Which parts of the repulsion open the window

Example 1: glycolonitrile with its C2–H7 bond stretched to 1.25 Å, in the valence orbitals of 6-31G

Glycolonitrile (C₂H₃NO, SMILES OCC#N, with its heavy atoms numbered from the left), with its C2–H7 bond stretched from 1.10 to 1.25 Å. Its nuclei are fixed at these points, in Å:
O 0.097 −0.452 −1.494
C2 −0.042 0.589 −0.558
C3 0.003 0.122 0.817
N 0.012 −0.289 1.883
H5 −0.556 −1.139 −1.319
H6 −0.986 1.14 −0.701
H7 0.914 1.37 −0.755
We keep 22 electrons in 19 localized RHF/6-31G valence orbitals, freeze 8 core electrons and leave out everything beyond the span of the intrinsic atomic orbitals (built on a minimal ANO-RCC basis). Filled in Hartree–Fock: 1 = sp(O), 2 = p(O), 3 = σ(O–C2), 4 = σ(O–H5), 5 = σ(C2–C3), 6 = σ(C2–H6), 7 = σ(C2–H7), 8 = σ(C3–N), 9 = π(C3–N), 10 = π′(C3–N), 11 = sp(N). Empty: 12 = σ*(O–C2), 13 = σ*(O–H5), 14 = σ*(C2–C3), 15 = σ*(C2–H6), 16 = σ*(C2–H7), 17 = σ*(C3–N), 18 = π*(C3–N), 19 = π*′(C3–N).

H is the Hamiltonian in these orbitals, defined by its integrals rounded to doubles, and E₀ is its lowest singlet energy, in this finite basis and not the continuum. Energies are in millihartree, measured from the Hartree–Fock energy, rounded to −206.65368 hartree. Hartree–Fock means the solution that our iterations reach, which need not be the lowest. Bounds are proved, rounding errors included, and other numbers are only computed. The bounds are rounded outwards, and the windows between them come from the printed numbers. A solve can stop short of its optimum, usually by under 0.1 millihartree, so two solves of the same program can differ slightly.

A lower bound L comes from a semidefinite program that writes H − L as a sum of squares, plus terms that vanish at this electron number and spin. The P, Q and G conditions supply the squares O†O in which O is a sum of terms a_p a_q (P), of terms a†_p a†_q (Q), or of terms a†_p a_q and a constant (G). The T2′ condition supplies (C + u)†(C + u) + (C + v)(C + v)†, whose three-body parts cancel. Here C is a sum of cubic terms a†_p a_q a_r, and u and v are sums of single annihilators. The T1 condition supplies C†C + CC† with C a sum of terms a_p a_q a_r. For a singlet, T1 and T2′ each split by the spin of C, into a doublet and a quartet part. The quartet part of T2′ has no u or v, so it is plain T2. The dual program minimizes the energy over one- and two-electron density matrices that give the vanishing terms a zero mean and no allowed square a negative one. No real state need have these relaxed density matrices. A square's mean is a quadratic form in its coefficients, so each condition says that this form's matrix has no negative eigenvalue. To write it, we normal-order the terms with respect to Hartree–Fock, and count distinct products of spin-orbital operators as orthonormal.

In the tables of lower bounds, each row adds its own conditions to P, Q and G. T2′ there means its doublet part. Some rows restrict the index triples pqr of C, but not u and v. Occupied means filled in Hartree–Fock. Before the bound comes the lowest eigenvalue of the added matrix at the relaxed density matrices of P, Q and G, in thousandths. A negative eigenvalue is a violation, and any above −0.05 is shown as 0. Upper bounds come from selected-CI trial states of up to about a million determinants. For each state we try two or more choices of orbitals and starting point, suggested by a rough solve with the whole T2′ doublet, and keep the most promising. The number in brackets after each upper bound is the state's second-order perturbation correction, which estimates how far the bound is from the truth, unless the search has missed a lower state. Where a second-order correction has too many terms to sum, we estimate it from a random sample of them.

Write H as its Hartree–Fock energy plus F + V, where F is the Fock operator and V the repulsion, both normal-ordered with respect to Hartree–Fock. Without V the lower bound would be exact: the orbital energies have a gap of 706, and for any chemical potential μ in that gap, F − μ(N̂ − N) is a sum of squares, where N̂ counts the electrons and N is their number. To see what makes it inexact we now alter H, and let E₀ be the lowest singlet energy of each altered Hamiltonian.

First we replace V by λV, to see how fast each window opens. Second order (MP2) gives E₀ ≈ −221.9 λ². From the second table on, the exponent is the power of λ that the window follows since the table before, wherever both windows exceed 0.02.

At λ = 0.3, second order gives −20.0, and E₀ ≤ −20.555 (0.00).
conditions | T2′ triples | lowest eigenvalue | E₀ ≥ | window
P, Q and G alone | 0 | – | −24.694 | 4.139
T1 | – | −0.7 | −22.612 | 2.057
T2′ with q or r occupied | 5643 | −1.6 | −20.733 | 0.178
T2′ in full | 6859 | −2.1 | −20.569 | 0.014

At λ = 0.6, second order gives −79.9, and E₀ ≤ −85.609 (−0.01).
conditions | T2′ triples | lowest eigenvalue | E₀ ≥ | window | exponent
P, Q and G alone | 0 | – | −104.295 | 18.686 | 2.2
T1 | – | −3.6 | −94.993 | 9.384 | 2.2
T2′ with q or r occupied | 5643 | −7.8 | −86.818 | 1.209 | 2.8
T2′ in full | 6859 | −10.0 | −85.855 | 0.246 | –

At λ = 0.8, second order gives −142.0, and E₀ ≤ −157.696 (−0.07).
conditions | T2′ triples | lowest eigenvalue | E₀ ≥ | window | exponent
P, Q and G alone | 0 | – | −194.601 | 36.905 | 2.4
T1 | – | −7.3 | −176.842 | 19.146 | 2.5
T2′ with q or r occupied | 5643 | −16.3 | −160.898 | 3.202 | 3.4
T2′ in full | 6859 | −20.3 | −158.608 | 0.912 | 4.6

At λ = 1, second order gives −221.9, and E₀ ≤ −257.631 (−0.28).
conditions | T2′ triples | lowest eigenvalue | E₀ ≥ | window | exponent
P, Q and G alone | 0 | – | −322.956 | 65.325 | 2.6
T1 | – | −13.0 | −293.175 | 35.544 | 2.8
T2′ with q or r occupied | 5643 | −30.0 | −265.305 | 7.674 | 3.9
T2′ in full | 6859 | −36.7 | −260.323 | 2.692 | 4.9

At λ = 1.3, second order gives −375.0, and E₀ ≤ −477.116 (−1.5).
conditions | T2′ triples | lowest eigenvalue | E₀ ≥ | window | exponent
P, Q and G alone | 0 | – | −613.933 | 136.817 | 2.8
T1 | – | −27.4 | −559.733 | 82.617 | 3.2
T2′ with q or r occupied | 5643 | −65.5 | −503.584 | 26.468 | 4.7
T2′ in full | 6859 | −80.1 | −488.348 | 11.232 | 5.4

Now we go back to the true F and V, but keep only some classes of V's terms. The class (pq|rs) holds the terms that move one electron from q to p and another from s to r, and their adjoints, where f is a filled orbital and e an empty one.
- (fe|fe): double excitations.
- (fe|ef): exchange between a hole and a particle.
- (ff|ee): attraction between a hole and a particle.
- (ff|ff): scattering of two holes.
- (ee|ee): scattering of two particles.
- (ff|fe): a hole making a particle–hole pair.
- (ee|fe): a particle making a particle–hole pair.
We start from all of them. Each round tries removing each class but the double excitations, and keeps the removal that leaves the narrowest T2′ window. We never keep the attraction without both kinds of scattering, which balance it. Before each result we give the first-order change in energy, from the previous trial state. The count of electrons is for the new trial state.

Round 1.
removed | first-order change | electrons in empty orbitals | E₀ ≤ | with P, Q and G, ≥ | window | lowest T2′ eigenvalue | with T2′, ≥ | window
(fe|ef) | −111.0 | 1.114 | −512.41 (−2.1) | −722.25 | 209.84 | −158.3 | −522.81 | 10.40
(ff|ee) | 378.6 | 0.051 | −113.42 (−0.01) | −117.27 | 3.85 | −1.0 | −114.13 | 0.71
(ff|ff) and (ff|ee) | 275.7 | 0.070 | −131.86 (−0.02) | −141.68 | 9.82 | −2.6 | −132.65 | 0.79
(ee|ee) and (ff|ee) | 278.4 | 0.069 | −130.71 (−0.02) | −140.23 | 9.52 | −2.6 | −131.43 | 0.72
(ff|fe) | 5.6 | 0.330 | −265.33 (−0.34) | −392.62 | 127.29 | −74.9 | −271.03 | 5.70
(ee|fe) | 2.3 | 0.333 | −266.89 (−0.37) | −388.46 | 121.57 | −69.6 | −272.52 | 5.63
We remove (ff|ee).

Round 2.
removed | first-order change | electrons in empty orbitals | E₀ ≤ | with P, Q and G, ≥ | window | lowest T2′ eigenvalue | with T2′, ≥ | window
(fe|ef) | −23.3 | 0.085 | −145.41 (−0.02) | −151.30 | 5.89 | −1.3 | −146.95 | 1.54
(ff|ff) | −15.5 | 0.070 | −131.86 (−0.02) | −141.68 | 9.82 | −2.6 | −132.65 | 0.79
(ee|ee) | −14.8 | 0.069 | −130.71 (−0.02) | −140.23 | 9.52 | −2.6 | −131.43 | 0.72
(ff|fe) | 0.7 | 0.052 | −113.89 (−0.01) | −118.59 | 4.70 | −1.1 | −114.64 | 0.75
(ee|fe) | 0.3 | 0.052 | −114.12 (−0.01) | −118.79 | 4.67 | −1.1 | −114.90 | 0.78
We remove (ee|ee).

Round 3.
removed | first-order change | electrons in empty orbitals | E₀ ≤ | with P, Q and G, ≥ | window | lowest T2′ eigenvalue | with T2′, ≥ | window
(fe|ef) | −30.3 | 0.124 | −174.44 (−0.04) | −189.31 | 14.87 | −3.9 | −176.22 | 1.78
(ff|ff) | −21.3 | 0.104 | −157.29 (−0.05) | −192.39 | 35.10 | −12.8 | −157.79 | 0.50
(ff|fe) | 1.1 | 0.070 | −131.47 (−0.02) | −143.07 | 11.60 | −2.8 | −132.26 | 0.79
(ee|fe) | 0.4 | 0.071 | −131.80 (−0.02) | −142.85 | 11.05 | −2.6 | −132.56 | 0.76
We remove (ff|ff).

Last, we sort V's terms by how local they are. Put each empty orbital with the filled orbital that it has the largest exchange integral with. That gives the domains {1}, {2}, {3, 12}, {4, 13}, {5, 14}, {6, 15}, {7, 16}, {8, 17}, {9, 18}, {10, 19} and {11}, each with one pair of electrons. We keep all of F. The only terms that the last row lacks are those that transfer two electrons between domains.
terms kept | first-order change | electrons in empty orbitals | E₀ ≤ | with P, Q and G, ≥ | window | lowest T2′ eigenvalue | with T2′, ≥ | window
all four indices in one domain | – | 0.222 | −142.89 (0.00) | −143.46 | 0.57 | −18.8 | −142.91 | 0.02
also those that leave each electron in its own domain | −0.4 | 0.228 | −213.23 (0.00) | −218.64 | 5.41 | −30.6 | −213.97 | 0.74
also those that swap electrons between two domains | 12.5 | 0.262 | −215.27 (0.00) | −233.40 | 18.13 | −27.6 | −216.31 | 1.04
also those that transfer one electron in all | −5.3 | 0.286 | −240.29 (−0.09) | −282.33 | 42.04 | −35.3 | −242.19 | 1.90

Example 2: methoxyamine with its C–O–N–H7 dihedral at 150°, in the valence orbitals of 6-31G

The definitions and methods carry over from above, with every symbol now referring to this example.

Methoxyamine (CH₅NO, SMILES CON), turned about its O–N bond so that the dihedral C–O–N–H7 is 150° (from 123°). Its nuclei are fixed at these points, in Å:
C −0.183 0.204 1.135
O 0.057 −0.593 −0.003
N 0.258 0.232 −1.156
H4 −0.322 −0.5 1.952
H5 0.669 0.858 1.344
H6 −1.082 0.813 1.006
H7 −0.073 −0.311 −1.952
H8 −0.362 1.032 −1.041
We keep 20 electrons in 17 localized RHF/6-31G valence orbitals, freeze 6 core electrons and leave out everything beyond the span of the intrinsic atomic orbitals (built on a minimal ANO-RCC basis). Filled in Hartree–Fock: 1 = σ(C–O), 2 = σ(C–H4), 3 = σ(C–H5), 4 = σ(C–H6), 5 = sp(O), 6 = p(O), 7 = σ(O–N), 8 = sp(N), 9 = σ(N–H7), 10 = σ(N–H8). Empty: 11 = σ*(C–O), 12 = σ*(C–H4), 13 = σ*(C–H5), 14 = σ*(C–H6), 15 = σ*(O–N), 16 = σ*(N–H7), 17 = σ*(N–H8).

Energies are in millihartree, measured from the Hartree–Fock energy, rounded to −169.91951 hartree.

Write H as its Hartree–Fock energy plus F + V, where F is the Fock operator and V the repulsion, both normal-ordered with respect to Hartree–Fock. Without V the lower bound would be exact: the orbital energies have a gap of 776, and for any chemical potential μ in that gap, F − μ(N̂ − N) is a sum of squares, where N̂ counts the electrons and N is their number.

First we replace V by λV, to see how fast each window opens. Second order (MP2) gives E₀ ≈ −135.8 λ².

At λ = 0.25, second order gives −8.5, and E₀ ≤ −8.995 (0.00).
conditions | T2′ triples | lowest eigenvalue | E₀ ≥ | window
P, Q and G alone | 0 | – | −11.080 | 2.085
T2 quartet | – | −0.4 | −9.661 | 0.666
T2′ with q or r occupied | 4080 | −0.9 | −9.077 | 0.082
T2′ in full | 4913 | −1.1 | −9.000 | 0.005

At λ = 0.6, second order gives −48.9, and E₀ ≤ −56.943 (0.00).
conditions | T2′ triples | lowest eigenvalue | E₀ ≥ | window | exponent
P, Q and G alone | 0 | – | −70.777 | 13.834 | 2.2
T2 quartet | – | −2.8 | −62.061 | 5.118 | 2.3
T2′ with q or r occupied | 4080 | −6.2 | −57.759 | 0.816 | 2.6
T2′ in full | 4913 | −7.8 | −57.049 | 0.106 | –

At λ = 0.75, second order gives −76.4, and E₀ ≤ −93.138 (−0.01).
conditions | T2′ triples | lowest eigenvalue | E₀ ≥ | window | exponent
P, Q and G alone | 0 | – | −116.451 | 23.313 | 2.3
T2 quartet | – | −4.9 | −102.478 | 9.340 | 2.7
T2′ with q or r occupied | 4080 | −10.8 | −94.847 | 1.709 | 3.3
T2′ in full | 4913 | −13.5 | −93.430 | 0.292 | 4.5

At λ = 1, second order gives −135.8, and E₀ ≤ −180.387 (−0.05).
conditions | T2′ triples | lowest eigenvalue | E₀ ≥ | window | exponent
P, Q and G alone | 0 | – | −228.560 | 48.173 | 2.5
T2 quartet | – | −10.5 | −202.766 | 22.379 | 3.0
T2′ with q or r occupied | 4080 | −23.4 | −185.556 | 5.169 | 3.8
T2′ in full | 4913 | −28.9 | −181.603 | 1.216 | 5.0

At λ = 1.25, second order gives −212.2, and E₀ ≤ −312.040 (−0.26).
conditions | T2′ triples | lowest eigenvalue | E₀ ≥ | window | exponent
P, Q and G alone | 0 | – | −403.361 | 91.321 | 2.9
T2 quartet | – | −19.7 | −361.981 | 49.941 | 3.6
T2′ with q or r occupied | 4080 | −45.6 | −326.583 | 14.543 | 4.6
T2′ in full | 4913 | −55.4 | −316.273 | 4.233 | 5.6

Now we go back to the true F and V, but keep only some classes of V's terms.
We start from the double excitations alone. Each round tries adding each other class, and keeps the addition that leaves the narrowest T2′ window.

Round 1.
added | first-order change | electrons in empty orbitals | E₀ ≤ | with P, Q and G, ≥ | window | lowest T2′ eigenvalue | with T2′, ≥ | window
nothing, so (fe|fe) alone | – | 0.105 | −134.48 (−0.01) | −166.65 | 32.17 | −15.2 | −134.51 | 0.03
(fe|ef) | 34.2 | 0.070 | −108.65 (0.00) | −131.88 | 23.23 | −9.8 | −108.74 | 0.09
(ff|ee), (ff|ff) and (ee|ee) | −63.6 | 0.402 | −261.48 (−0.09) | −349.25 | 87.77 | −69.4 | −263.01 | 1.53
(ff|ff) | 35.5 | 0.067 | −107.18 (0.00) | −115.58 | 8.40 | −2.3 | −107.66 | 0.48
(ee|ee) | 32.9 | 0.068 | −108.78 (0.00) | −117.70 | 8.92 | −2.3 | −109.29 | 0.51
(ff|fe) | 0.0 | 0.118 | −140.04 (−0.02) | −192.39 | 52.35 | −23.3 | −140.51 | 0.47
(ee|fe) | 0.0 | 0.117 | −139.42 (−0.02) | −189.57 | 50.15 | −23.4 | −139.83 | 0.41
We add (fe|ef).

Round 2.
added | first-order change | electrons in empty orbitals | E₀ ≤ | with P, Q and G, ≥ | window | lowest T2′ eigenvalue | with T2′, ≥ | window
(ff|ee), (ff|ff) and (ee|ee) | −41.1 | 0.191 | −177.76 (−0.01) | −223.86 | 46.10 | −29.5 | −178.76 | 1.00
(ff|ff) | 24.1 | 0.047 | −89.43 (0.00) | −95.87 | 6.44 | −1.7 | −89.72 | 0.29
(ee|ee) | 22.1 | 0.048 | −90.74 (0.00) | −97.58 | 6.84 | −1.8 | −91.04 | 0.30
(ff|fe) | 0.0 | 0.075 | −111.32 (−0.01) | −143.91 | 32.59 | −12.1 | −111.65 | 0.33
(ee|fe) | 0.0 | 0.074 | −111.04 (−0.01) | −142.78 | 31.74 | −12.4 | −111.37 | 0.33
We add (ff|ff).

Last, we sort V's terms by how local they are. Put each empty orbital with the filled orbital that it has the largest exchange integral with. That gives the domains {1, 11}, {2, 12}, {3, 13}, {4, 14}, {5}, {6}, {7, 15}, {8}, {9, 16} and {10, 17}, each with one pair of electrons.
terms kept | first-order change | electrons in empty orbitals | E₀ ≤ | with P, Q and G, ≥ | window | lowest T2′ eigenvalue | with T2′, ≥ | window
all four indices in one domain | – | 0.142 | −120.09 (0.00) | −120.42 | 0.33 | −10.9 | −120.11 | 0.02
also those that leave each electron in its own domain | −0.6 | 0.159 | −150.68 (0.00) | −153.38 | 2.70 | −22.3 | −150.92 | 0.24
also those that swap electrons between two domains | 8.1 | 0.167 | −149.49 (0.00) | −160.84 | 11.35 | −12.7 | −149.77 | 0.28
also those that transfer one electron in all | −4.4 | 0.186 | −166.13 (−0.01) | −190.32 | 24.19 | −20.4 | −166.87 | 0.74

Example 3: the molecule CH₂NOP (SMILES O=C1NP1) with its O–C bond stretched to 1.55 Å, in the valence orbitals of 6-31G

The definitions and methods carry over from above, with every symbol now referring to this example.

The molecule CH₂NOP (SMILES O=C1NP1), with its O–C bond stretched from 1.18 to 1.55 Å. Its nuclei are fixed at these points, in Å:
O 0.003 0.543 2.064
C −0.004 −0.015 0.618
N −0.09 −1.099 −0.133
P 0.106 0.333 −1.191
H5 0.317 −2.012 −0.018
H6 −1.279 0.458 −1.41
We keep 22 electrons in 18 localized RHF/6-31G valence orbitals, freeze 16 core electrons and leave out everything beyond the span of the intrinsic atomic orbitals (built on a minimal ANO-RCC basis). Filled in Hartree–Fock: 1 = s(O), 2 = p(O), 3 = σ(O–C), 4 = π(O–C), 5 = σ(C–N), 6 = π(C–N), 7 = σ(C–P), 8 = σ(N–P), 9 = σ(N–H5), 10 = sp(P), 11 = σ(P–H6). Empty: 12 = σ*(O–C), 13 = π*(O–C–N), 14 = σ*(C–N), 15 = σ*(C–P), 16 = σ*(N–P), 17 = σ*(N–H5), 18 = σ*(P–H6).

Energies are in millihartree, measured from the Hartree–Fock energy, rounded to −508.76216 hartree.

In the tables of lower bounds, each row adds its own conditions to P, Q and G. Before the bound comes the lowest eigenvalue of the added matrix at the relaxed density matrices of P, Q and G (in the last row, of T1 and the T2 quartet at those of T2′), in thousandths.

Write H as its Hartree–Fock energy plus F + V, where F is the Fock operator and V the repulsion, both normal-ordered with respect to Hartree–Fock. Without V the lower bound would be exact: the orbital energies have a gap of 507, and for any chemical potential μ in that gap, F − μ(N̂ − N) is a sum of squares, where N̂ counts the electrons and N is their number.

First we replace V by λV, to see how fast each window opens. Second order (MP2) gives E₀ ≈ −200.4 λ².

At λ = 0.2, second order gives −8.0, and E₀ ≤ −8.197 (0.00).
conditions | T2′ triples | lowest eigenvalue | E₀ ≥ | window
P, Q and G alone | 0 | – | −10.234 | 2.037
T2 quartet | – | −0.3 | −8.993 | 0.796
T2′ with p occupied | 3564 | −0.9 | −8.442 | 0.245
T2′ in full | 5832 | −1.2 | −8.204 | 0.007
T2′, T1 and the T2 quartet | – | 0 | −8.204 | 0.007

At λ = 0.5, second order gives −50.1, and E₀ ≤ −54.019 (−0.01).
conditions | T2′ triples | lowest eigenvalue | E₀ ≥ | window | exponent
P, Q and G alone | 0 | – | −68.340 | 14.321 | 2.1
T2 quartet | – | −2.6 | −60.556 | 6.537 | 2.3
T2′ with p occupied | 3564 | −6.7 | −56.722 | 2.703 | 2.6
T2′ in full | 5832 | −8.5 | −54.186 | 0.167 | –
T2′, T1 and the T2 quartet | – | 0 | −54.186 | 0.167 | –

At λ = 0.75, second order gives −112.7, and E₀ ≤ −129.576 (−0.11).
conditions | T2′ triples | lowest eigenvalue | E₀ ≥ | window | exponent
P, Q and G alone | 0 | – | −166.754 | 37.178 | 2.4
T2 quartet | – | −6.9 | −149.222 | 19.646 | 2.7
T2′ with p occupied | 3564 | −18.3 | −139.547 | 9.971 | 3.2
T2′ in full | 5832 | −23.1 | −130.714 | 1.138 | 4.7
T2′, T1 and the T2 quartet | – | 0 | −130.714 | 1.138 | 4.7

At λ = 1, second order gives −200.4, and E₀ ≤ −251.700 (−0.70).
conditions | T2′ triples | lowest eigenvalue | E₀ ≥ | window | exponent
P, Q and G alone | 0 | – | −331.374 | 79.674 | 2.6
T2 quartet | – | −14.7 | −300.837 | 49.137 | 3.2
T2′ with p occupied | 3564 | −40.0 | −280.880 | 29.180 | 3.7
T2′ in full | 5832 | −52.1 | −257.085 | 5.385 | 5.4
T2′, T1 and the T2 quartet | – | 0 | −257.085 | 5.385 | 5.4

At λ = 1.3, second order gives −338.7, and E₀ ≤ −493.508 (−4.0).
conditions | T2′ triples | lowest eigenvalue | E₀ ≥ | window | exponent
P, Q and G alone | 0 | – | −670.436 | 176.928 | 3.0
T2 quartet | – | −34.1 | −625.262 | 131.754 | 3.8
T2′ with p occupied | 3564 | −91.1 | −586.516 | 93.008 | 4.4
T2′ in full | 5832 | −127.5 | −520.780 | 27.272 | 6.2
T2′, T1 and the T2 quartet | – | −1.7 | −520.723 | 27.215 | 6.2

Now we go back to the true F and V, but keep only some classes of V's terms.
We start from all of them. Each round tries removing each class but the double excitations, and keeps the removal that leaves the narrowest T2′ window.

Round 1.
removed | first-order change | electrons in empty orbitals | E₀ ≤ | with P, Q and G, ≥ | window | lowest T2′ eigenvalue | with T2′, ≥ | window
(fe|ef) | −123.3 | 1.408 | −513.71 (−5.6) | −845.92 | 332.21 | −298.7 | −541.65 | 27.94
(ff|ee) | 431.2 | 0.059 | −103.23 (−0.01) | −107.54 | 4.31 | −1.2 | −104.16 | 0.93
(ff|ff) and (ff|ee) | 307.7 | 0.085 | −122.69 (−0.03) | −134.04 | 11.35 | −2.9 | −123.84 | 1.15
(ee|ee) and (ff|ee) | 318.4 | 0.080 | −119.57 (−0.02) | −129.83 | 10.26 | −3.0 | −120.56 | 0.99
(ff|fe) | 46.2 | 0.377 | −244.73 (−0.85) | −425.60 | 180.87 | −138.7 | −258.51 | 13.78
(ee|fe) | 24.0 | 0.408 | −252.99 (−0.88) | −437.49 | 184.50 | −144.2 | −268.12 | 15.13
We remove (ff|ee).

Round 2.
removed | first-order change | electrons in empty orbitals | E₀ ≤ | with P, Q and G, ≥ | window | lowest T2′ eigenvalue | with T2′, ≥ | window
(fe|ef) | −21.4 | 0.098 | −132.24 (−0.02) | −139.29 | 7.05 | −1.6 | −134.28 | 2.04
(ff|ff) | −15.9 | 0.085 | −122.69 (−0.03) | −134.04 | 11.35 | −2.9 | −123.84 | 1.15
(ee|ee) | −13.8 | 0.080 | −119.57 (−0.02) | −129.83 | 10.26 | −3.0 | −120.56 | 0.99
(ff|fe) | 3.6 | 0.056 | −102.37 (−0.01) | −107.39 | 5.02 | −1.3 | −103.24 | 0.87
(ee|fe) | 1.6 | 0.058 | −103.29 (−0.01) | −108.36 | 5.07 | −1.2 | −104.20 | 0.91
We remove (ff|fe).

Last, we sort V's terms by how local they are. Put each empty orbital with the filled orbital that it has the largest exchange integral with. That gives the domains {1}, {2}, {3, 12}, {4, 13}, {5, 14}, {6}, {7, 15}, {8, 16}, {9, 17}, {10} and {11, 18}, each with one pair of electrons.
terms kept | first-order change | electrons in empty orbitals | E₀ ≤ | with P, Q and G, ≥ | window | lowest T2′ eigenvalue | with T2′, ≥ | window
all four indices in one domain | – | 0.166 | −97.83 (0.00) | −98.53 | 0.70 | −17.5 | −97.86 | 0.03
also those that leave each electron in its own domain | −3.2 | 0.354 | −164.90 (−0.01) | −174.45 | 9.55 | −47.4 | −166.10 | 1.20
also those that swap electrons between two domains | 14.6 | 0.347 | −159.94 (−0.01) | −177.82 | 17.88 | −35.4 | −161.19 | 1.25
also those that transfer one electron in all | −5.3 | 0.421 | −221.42 (−0.24) | −296.49 | 75.07 | −60.1 | −226.19 | 4.77